Certifying the spin gap of the cation of tropone in the Hubbard model

The neutral parent is C₇H₆O, with the SMILES O=C1C=CC=CC=C1. Its eight heavy atoms, numbered in that order, have one π orbital each, and the eight bonds are 1–2–…–8 and 2–8. The Hamiltonian is H = −t Σ hᵢⱼ + Σ εᵢnᵢ + U Σ nᵢ↑nᵢ↓, where hᵢⱼ = Σσ (c†ᵢσ cⱼσ + h.c.) hops along a bond. Here t = 1 and U = 3, so energies are in units of t. The site energy εᵢ is −1 on oxygen 1, and 0 elsewhere.

For seven π electrons in this finite lattice model, E(S) is the lowest energy with total spin S. Which spin lies lowest, and by how much?

Bounds are rounded outwards (lower ones down, upper ones up). Gaps and percentages come from the rounded numbers.

The Hückel levels are −2.199, −1.618, −1.247, −0.714, 0.445, 0.618, 1.802 and 1.912, so seven free electrons leave an open shell, with one in the orbital at −0.714. Atom by atom, the frontier orbital is (0.65, −0.19, −0.39, −0.09, 0.33, 0.33, −0.09, −0.39) at −0.714.

S | multiplets | free electrons | E(S) ≤ (numerical eigenvector)
1/2 | 2,352 | −10.84 | −7.470
3/2 | 1,344 | −9.15 | −6.344
5/2 | 216 | −6.91 | −5.166
7/2 | 8 | −2.91 | −2.912

The trial states suggest Δ = E(3/2) − E(1/2) ≈ 1.126, but a positive lower bound on Δ needs a lower bound on E(3/2) above −7.470. We minimize ⟨H⟩ over moments for which ⟨A†B⟩ is a positive semidefinite matrix, and verify the dual solution in interval arithmetic. The sector enters as ⟨A†Z⟩ = 0 for Z = Σnᵢ − 7 and the total Sᶻ − S and S⁺, which annihilate a multiplet's top state. Moments are averaged over the symmetry (3↔8, 4↔7, 5↔6). Rung 0 draws A and B from 1, cᵢσ, nᵢ, nᵢ↑nᵢ↓, cᵢ↑cᵢ↓ and the spins Sᵢ, and each later rung adds a family, all together with adjoints, spin-rotated images and i ↔ j.

rung | added | moments | seconds | E(1/2) ≥ | E(3/2) ≥ | Δ ≥ | Δ ≤
0 | – | 214 and 214 | 0.2 | −10.745 | −9.053 | −1.583 | 4.401
1 | nᵢ↓cᵢ↑ on the 8 atoms | 304 and 304 | 0.2 | −8.016 | −7.173 | 0.297 | 1.672
2 | Sᶻᵢcⱼ↑ + S⁻ᵢcⱼ↓ on the 8 bonds | 619 and 619 | 0.9 | −7.708 | −6.721 | 0.749 | 1.364
3 | Sᶻᵢcₖ↑ + S⁻ᵢcₖ↓ on the 9 pairs i, k two bonds apart | 1240 and 1240 | 4.7 | −7.639 | −6.683 | 0.787 | 1.295
4 | nᵢcⱼ↑ on the 8 bonds | 1881 and 1881 | 17 | −7.604 | −6.618 | 0.852 | 1.260
5 | c†ᵢσ cⱼσ′ and cᵢσ cⱼσ′ on the 8 bonds | 2231 and 2231 | 24 | −7.603 | −6.616 | 0.854 | 1.259
6 | c†ⱼ↓cᵢ↑cᵢ↓ on the 8 bonds | 2986 and 2986 | 40 | −7.559 | −6.564 | 0.906 | 1.215

Rung 1 is the first to prove Δ > 0, and the last bracket is 27% as wide as the expected gap. For the other spins, rung 1 without the condition on S⁺ gives E(S) ≥ −5.647 for all S ≥ 5/2. So the ground state is a doublet, and these bounds put every other spin at least 0.906 higher. Here the sectors are small enough for verified Cholesky factorizations of H − E. With the numerical eigenvectors they give −7.4706 ≤ E(1/2) ≤ −7.4705 and −6.3443 ≤ E(3/2) ≤ −6.3442, so 1.1262 ≤ Δ ≤ 1.1264. The differences of each rung's two lower bounds, 0.843, 0.987, 0.956, 0.986, 0.987 and 0.995 from rung 1 on, are only estimates. At rung 4, a rotation-invariant mixture with only ⟨S²⟩ ≥ 15/4 has 901 moments and gives E(3/2) ≥ −7.625, a loss of 1.007. Keeping Sᶻ = 3/2 but dropping the condition on S⁺ gives −6.622, a loss of 0.004.

Some uncertified moments at rung 6, beside the symmetry-averaged trial states', are:

moment | S = 1/2, optimum | S = 1/2, trial | S = 3/2, optimum | S = 3/2, trial
⟨Sᶻ₁⟩ | 0.339 | 0.372 | 0.378 | 0.312
⟨Sᶻ₂⟩ | −0.048 | −0.062 | 0.023 | −0.110
⟨Sᶻ₃⟩ | 0.074 | 0.079 | 0.221 | 0.334
⟨Sᶻ₄⟩ | −0.003 | −0.014 | 0.171 | 0.194
⟨Sᶻ₅⟩ | 0.033 | 0.030 | 0.158 | 0.121
⟨h₁₂⟩ | 0.962 | 0.940 | 0.817 | 1.138
⟨h₂₃⟩ | 0.998 | 1.007 | 0.933 | 0.874
⟨h₃₄⟩ | 1.171 | 1.189 | 0.824 | 0.552
⟨h₄₅⟩ | 1.136 | 1.141 | 0.945 | 1.097
⟨h₅₆⟩ | 1.141 | 1.155 | 0.946 | 0.990
electrons per orbital at −1.618 | 1.810 | 1.816 | 1.578 | 1.824
electrons per orbital at −1.247 | 1.847 | 1.872 | 1.303 | 1.009
electrons per orbital at −0.714 | 1.079 | 1.090 | 1.052 | 1.033
electrons per orbital at 0.445 | 0.128 | 0.095 | 0.663 | 0.951
electrons per orbital at 0.618 | 0.114 | 0.095 | 0.415 | 0.126

For other values of U the first rungs give these lower bounds on Δ.

U | E(1/2) ≤ | E(3/2) ≤ | difference | rung 1 | rung 2 | rung 3 | rung 4 | rung 5
1 | −9.460 | −7.994 | 1.466 | 1.243 | 1.380 | 1.398 | 1.420 | 1.423
2 | −8.349 | −7.065 | 1.284 | 0.734 | 1.049 | 1.079 | 1.124 | 1.127
4 | −6.782 | −5.794 | 0.988 | −0.053 | 0.502 | 0.545 | 0.635 | 0.636
8 | −5.227 | −4.592 | 0.635 | −0.788 | −0.053 | 0.014 | 0.191 | 0.193
16 | −4.188 | −3.819 | 0.369 | −1.189 | −0.386 | −0.278 | 0.006 | 0.007